Two strictly correlated dipoles in a row of two model atoms

On a continuous line, the density ρ is a sum of normalized peaks, with weights 1 for exp(−3|x|) and 1 for exp(−|x − 4|). Pairs at distance d repel with w = 1/d³. V is the least mean repulsion of any plan, a joint distribution of the two positions with density ρ.

Bounds on the repulsion are rounded outwards (lower ones down, upper ones up). Gaps come from the printed numbers.

Let N(x) be the mean number to the left of x. For falling, convex w, Seidl's plan is optimal (Colombo, De Pascale and Di Marino): draw t uniformly from (0, 1), and put the dipoles where N(x) = t and t + 1. It keeps the count in every interval as steady as whole numbers allow. Here the dipoles' territories meet at x = 1.00.

To bound its energy, cut t into K equal slices. Since w is convex, a pair's mean repulsion in a slice is at least w at its mean distance (Jensen), and at most the chord of w there, drawn across all distances that the positions' ranges allow (w at the least, if they are unbounded). For K = 5, with the chords from unrounded positions:
t | ranges of the positions | mean positions | repulsion ≥ | ≤
0 to 0.2 | −∞ to −0.32, 1.00 to 3.08 | −0.672, 2.250 | 0.0400 | 0.4381
0.2 to 0.4 | −0.32 to −0.08, 3.08 to 3.78 | −0.185, 3.470 | 0.0204 | 0.0226
0.4 to 0.6 | −0.08 to 0.07, 3.78 to 4.22 | −0.01, 4.00 | 0.0155 | 0.0161
0.6 to 0.8 | 0.07 to 0.29, 4.22 to 4.92 | 0.164, 4.530 | 0.0120 | 0.0129
0.8 to 1 | 0.29 to 1.00, 4.92 to ∞ | 0.534, 5.916 | 0.0064 | 0.0167

Averaging over the slices, with the last upper bound standing for V in gap/V:
K | V ≥ | V ≤ | gap/V | time
1 | 0.0148 | no bound | – | <0.01 s
2 | 0.0172 | 0.5095 | 2480% | <0.01 s
5 | 0.01886 | 0.10128 | 415% | 0.01 s
20 | 0.0195 | 0.0259 | 32% | 0.05 s
100 | 0.01975 | 0.02020 | 2.3% | 0.2 s
500 | 0.019811 | 0.019850 | 0.20% | 0.8 s

The dual certificate is the Kantorovich potential u, whose slope at x is the leftward force from the other dipole when one is at x. With u(−∞) = 0, uncertified and from unrounded positions:
x | ρ | N(x) | the other | u′ | u
−1 | 0.078 | 0.028 | 1.4 | 0.0940 | 0.1045
−0.5 | 0.34 | 0.117 | 2.6 | 0.0346 | 0.1369
0 | 1.5 | 0.509 | 4.0 | 0.0115 | 0.1472
0.5 | 0.35 | 0.904 | 5.6 | 0.0043 | 0.1508
1.5 | 0.058 | 1.035 | −0.9 | −0.0878 | 0.1108
2 | 0.071 | 1.066 | −0.7 | −0.0567 | 0.0749
2.5 | 0.11 | 1.111 | −0.5 | −0.0362 | 0.0521
3 | 0.18 | 1.184 | −0.3 | −0.0240 | 0.0373
3.5 | 0.30 | 1.303 | −0.2 | −0.0164 | 0.0274
4 | 0.50 | 1.500 | 0.0 | −0.0116 | 0.0205
4.5 | 0.30 | 1.697 | 0.2 | −0.0084 | 0.0155
5 | 0.18 | 1.816 | 0.3 | −0.0062 | 0.0119
5.5 | 0.11 | 1.888 | 0.5 | −0.0046 | 0.0092
6 | 0.068 | 1.932 | 0.6 | −0.0035 | 0.0072
6.5 | 0.041 | 1.959 | 0.7 | −0.0027 | 0.0056
7 | 0.025 | 1.975 | 0.8 | −0.0020 | 0.0045
7.5 | 0.015 | 1.985 | 0.9 | −0.0016 | 0.0036

Moving the peaks, with their shapes fixed (K = 200):
centres | V ≥ | V ≤
0, 2 | 0.13372 | 0.13395
0, 3 | 0.04692 | 0.04714
0, 6 | 0.005400 | 0.005480
0, 8 | 0.002143 | 0.002209